Weighted clusters for a compass–Heisenberg-type model on the square-kagome lattice, K = (−1, −1, −1), J = −0.2

Spins 1/2 with Pauli matrices σ = (X, Y, Z) sit on the infinite square-kagome lattice (corner-sharing triangles around squares and octagons). Its 2D cell has six sites (A1, A2, B1 to B4), and B3(0,1) is B3 shifted by (0,1) cells. Each cell's twelve bonds form three symmetry classes:
class 1, K₁ = −1: x-bonds A1–B2, A1–B3(0,1), A2–B1(1,0), A2–B4 (making three-site paths)
class 2, K₂ = −1: y-bonds A1–B1, A1–B4(0,1), A2–B2, A2–B3(1,0) (making three-site paths)
class 3, K₃ = −1: x-bonds B1–B2, B1–B3, B2–B4, B3–B4 (making squares)
H = Σ K σᵞᵢσᵞⱼ + J Σ σᵢ·σⱼ counts each bond once, with J = −0.2. Here γ is the bond's own axis. Bound the ground-state energy per site, e.

Bounds are rounded outwards (lower ones down, upper ones up). Gaps and percentages come from the printed numbers.

Let k₁, k₂, k₃ be the means of ⟨σᵞσᵞ⟩ over each class and c₁, c₂, c₃ those of ⟨σ·σ⟩ over each class. Then e = −(2/3)k₁ − (2/3)k₂ − (2/3)k₃ − (2/15)c₁ − (2/15)c₂ − (2/15)c₃. One bond is diagonal in Bell states, with levels 1.6, 0.8, −1.2, −1.2. Term by term, e ≥ −2 × 1.2 = −2.4000.

Any state bounds e from above. These repeat a unit along the given cell vectors, perhaps with commuting or disjoint gates on top, so that interval arithmetic can evaluate them on the infinite lattice.
optimized unit | repeated by | e ≤
six unentangled spins | (1,0) (0,1) | −1.7333
six spins with 12 commuting gates exp(−iθSᶻSᶻ), one a bond, in local axes | (1,0) (0,1) | −1.7876
one 16-site and one 8-site cluster | (2,0) (1,−2) | −1.7708
one 16-site and one 8-site cluster joined by four 4-site gates | (2,0) (1,−2) | −1.7849

For Anderson's cluster bound, spread one cell's total couplings, −4 for k₁, −4 for k₂, −4 for k₃, −0.8 for c₁, −0.8 for c₂ and −0.8 for c₃, over the matching terms in a cluster, to make an operator W. Averaged over its symmetry copies, ⟨W⟩ = 6e in the ground state, so e ≥ λ/6 for its lowest eigenvalue λ. The weights can be tuned, and other terms added with weights that cancel over equivalent places, since neither changes that average. These are six of 48 clusters tried with tuned weights, each the best trade-off of bound and simplicity in its size range, except III, picked as a weaker contrast:
I, a class-1 bond with three of its five neighbours: A1, B2, B1, B4(0,1), A2
II, A1 with its four neighbours and two further sites: A1, B1, B4(0,1), B2, B3(0,1), A2, A2(−1,1)
III, a class-3 square with its four neighbours: B1, B2, B4, B3, A1, A2, A1(0,−1), A2(−1,0)
IV, A1 with its four neighbours and four further sites: A1, B1, B4(0,1), B2, B3(0,1), B3, B2(0,1), A2, A2(−1,1)
V, A1 with its four neighbours and six further sites: A1, B1, B4(0,1), B2, B3(0,1), B4, B1(0,1), A2, A2(−1,1), A2(−1,0), A2(0,1)
VI, a class-3 square with its four neighbours and four further sites: B1, B2, B4, B3, A1, A2, A1(0,−1), A2(−1,0), B1(0,−1), B2(−1,0), B3(1,0), B4(0,1)

The table has certified lower bounds on e, with the number of free weights in brackets. The gap is from a row's best bound to the best trial state's energy, relative to that energy's magnitude, 1.7876.
cluster | sites | bonds by class | equal weights | tuned weights | added pair terms | added four-site terms | gap | seconds
I | 5 | 1+3+1 | −1.8162 | −1.7993 (4) | −1.7963 (8) | none free | 0.49% | <0.1
II | 7 | 2+4+2 | −1.7946 | −1.7922 (2) | −1.7917 (4) | none free | 0.23% | 0.1
III | 8 | 4+4+4 | −1.8085 | none free | none free | none free | 1.2% | <0.1
IV | 9 | 2+4+4 | −1.8050 | −1.7917 (4) | −1.7905 (11) | not run | 0.16% | 0.3
V | 11 | 6+4+4 | −1.8227 | −1.7909 (8) | −1.7895 (25) | not run | 0.11% | 4
VI | 12 | 4+8+4 | −1.8157 | −1.7892 (2) | −1.7892 (4) | not run | 0.090% | 1
On VI, tuned weights close 94% of the gap from −1.8157 and added pair terms none. The 7 sites of II beat the 8 of III by 0.0168.

Number the sites of II from 1 to 7. Each row's terms share its weight evenly.
for | terms | equal weight | mean in a ground state of that W | tuned weight
k₁ | 1–4, 1–5 | −4 | 0.950 | −4
k₂ | 1–2, 1–3 | −2 | 0.160 | −2.4
k₂ | 4–6, 5–7 | −2 | 0.227 | −1.6
k₃ | 2–4, 3–5 | −4 | 0.961 | −4
c₁ | 1–4, 1–5 | −0.8 | 0.966 | −0.8
c₂ | 1–2, 1–3 | −0.4 | 0.993 | −0.6
c₂ | 4–6, 5–7 | −0.4 | 0.998 | −0.2
c₃ | 2–4, 3–5 | −0.8 | 0.977 | −0.8
Equal weights let k₂ be 0.160 on 1–2 but 0.227 on the equivalent 4–6. Tuning gives these two terms the weights −1.2 and −0.80, and both means become 0.188 in a mixture of the tuned W's lowest states. With these rounded weights, interval Cholesky factorization proves W ≥ −10.7529, so e ≥ −1.7922.

The best lower bound is the table's entry for VI with tuned weights, whose certificate isn't printed. So −1.7892 ≤ e ≤ −1.7876. Diagonalizing 12 sites with periods (1,1) (1,−1) gives an uncertified −1.7890.

Retuning cluster V, without added terms, at other values of J gives these bounds, beside some of its uncertified means:
J | e ≥ | c₁ | c₂ | c₃
−0.8 | −2.9752 | 0.99 | 1.00 | 0.99
−0.6 | −2.5788 | 0.98 | 0.99 | 0.99
−0.4 | −2.1837 | 0.98 | 0.99 | 0.99
0 | −1.4035 | 0.93 | 0.98 | 0.95
0.2 | −1.0414 | 0.69 | 0.95 | 0.76
0.6 | −1.0775 | −1.12 | 0.99 | −1.18
Used as a trial state at another J, the original ground state has energy e + ((2/3)c₁ + (2/3)c₂ + (2/3)c₃)(J + 0.2), which can't be below that row's bound. Since e ≤ −1.7876, J = 0 gives (2/3)c₁ + (2/3)c₂ + (2/3)c₃ ≥ (−1.4035 + 1.7876)/0.2 ≥ 1.920 and J = −0.6 gives (2/3)c₁ + (2/3)c₂ + (2/3)c₃ ≤ (−2.5788 + 1.7876)/(−0.4) ≤ 1.978.